Three proposed lower bounds for 8 electrons (5 up, 3 down) in a 3D trap

In the 3D continuum and in oscillator units, 8 electrons (5 up, 3 down) have H = Σ (pᵢ² + rᵢ²)/2 + Σ 6/rᵢⱼ, with 28 pairs. E is the lowest energy.
Test these claims.
(a) Use 1/r ≥ 3/(2·3.8) − r²/(2·3.8³). Each electron's 7 partners reduce its spring constant by 42/3.8³, and the terms rᵢ·rⱼ average to zero, so E ≥ 19·√(1 − 42/3.8³) + 252/3.8.
(b) Add a neutralizing ball of radius 3.8. The field's energy is positive, so Σ 1/rᵢⱼ ≥ 0.9·8²/3.8 − Σ rᵢⱼ²/(2·3.8³), and E ≥ 3/2 + (35/2)·√(1 − 48/3.8³) + 345.6/3.8.
(c) The oscillator shells give at least 19, and by convexity the classical potential energy is at least 252/48^(1/3), so E ≥ 19 + 252/48^(1/3).

Final and intermediate bounds are rounded outwards (lower ones down, upper ones up) unless marked otherwise, with their coefficients rounded in the safe direction. The gap comes from the printed bounds.

1. A determinant. Fill the unit oscillator's orbitals, labelled by Cartesian quanta: (0,0,0) (1,0,0) (0,1,0) (0,0,1) (1,0,1) for spin up; (0,0,0) (1,0,0) (0,1,0) for spin down. The pair distribution follows from the form factors ⟨a|e^(ik·r)|b⟩, quoted without e^(−x/2), where x = k²/2. Each mode contributes the Laguerre polynomial Lₙ(y) on the diagonal, and the squared modulus (m!/n!)y^(n−m)[Lₘ^(n−m)(y)]² between m < n quanta, with y half the square of that component of k. The squared form factors between different orbitals average to x/3 for (0,0,0)(1,0,0), (0,0,0)(0,1,0), (0,0,0)(0,0,1); x²/15 for (0,0,0)(1,0,1), (1,0,0)(0,1,0), (1,0,0)(0,0,1), (0,1,0)(0,0,1); x/3 − 2x²/15 + x³/35 for (1,0,0)(1,0,1), (0,0,1)(1,0,1); x³/105 for (0,1,0)(1,0,1).
Averaged over directions, the square of the diagonal form factors' sum is 64 − 112x/3 + 6.6x² − 34x³/105 + x⁴/105.
Exchange removes the sum of all squared moduli, 5 + 19x²/15 + 2x³/105 + x⁴/105 (spin up) and 3 + 8x²/15 (spin down).
Halving the rest, Σ⟨e^(ik·rᵢⱼ)⟩ = (28 − 56x/3 + 2.4x² − 6x³/35)e^(−x). By Fourier transformation, xʲe^(−x) adds to ⟨rˢ⟩ the Gaussian's value times (−s/2)(1 − s/2)…(j − 1 − s/2).
In Σ⟨1/rᵢⱼ⟩ the powers of x count as 1, 1/2, 3/4, 15/8 times √(2/π), which gives (28 − 28/3 + 1.8 − 9/28)·√(2/π) ≤ 16.074.
No particle can lose a quantum, so the centre of mass is in its ground state, and the relative motion has the oscillator energy 7 + 21/2 = 35/2, half of it kinetic.

2. The upper bound. Stretching only the relative coordinates by t gives ⟨H⟩ ≤ 3/2 + 35/(4t²) + 35t²/4 + 96.444/t. At t = 1.8, E ≤ 86.2.

3. A bound that holds. 1/r is convex in r², so 1/r ≥ 3/(2d) − r²/(2d³) for any d > 0, which leaves a solvable oscillator. The sum of rᵢⱼ² is the particle number times the sum of squared distances from the centre of mass, so only the relative modes soften, to a frequency Ω. Here Ω² = 1 − 48/d³ and the constant is 252/d. Filling shells, the relative modes give at least (35/2)Ω. At and near the optimized d:
d = 3.8: Ω = √(1 − 48/3.8³) ≥ 0.3538 and E ≥ 3/2 + (35/2)·0.3538 + 252/3.8 ≥ 74.0
d = 4.7: Ω = √(1 − 48/4.7³) ≥ 0.7332 and E ≥ 3/2 + (35/2)·0.7332 + 252/4.7 ≥ 67.9

4. The claims.
(a) comes to about 75.5, which the bounds here don't decide. The argument fails. Σ rᵢ·rⱼ over pairs can be as low as −Σ rᵢ²/2, which replaces 7 by 8 for the relative modes.
(b) comes to 98.6 (rounded down), and is false: the trial state lies at least 12.4 below it. The field's energy includes each electron's own, which has to be made finite by smearing and then subtracted. With balls, that takes off at least 0.9·8^(4/3)/3.8.
(c) comes to 88.3 (rounded down), and is false: the trial state lies at least 2.1 below it. Both numbers use the whole trap.

Result: 74.0 ≤ E ≤ 86.2. The gap is 18.2% of the trial energy's rise above the free level, 86.2 − 19 = 67.2.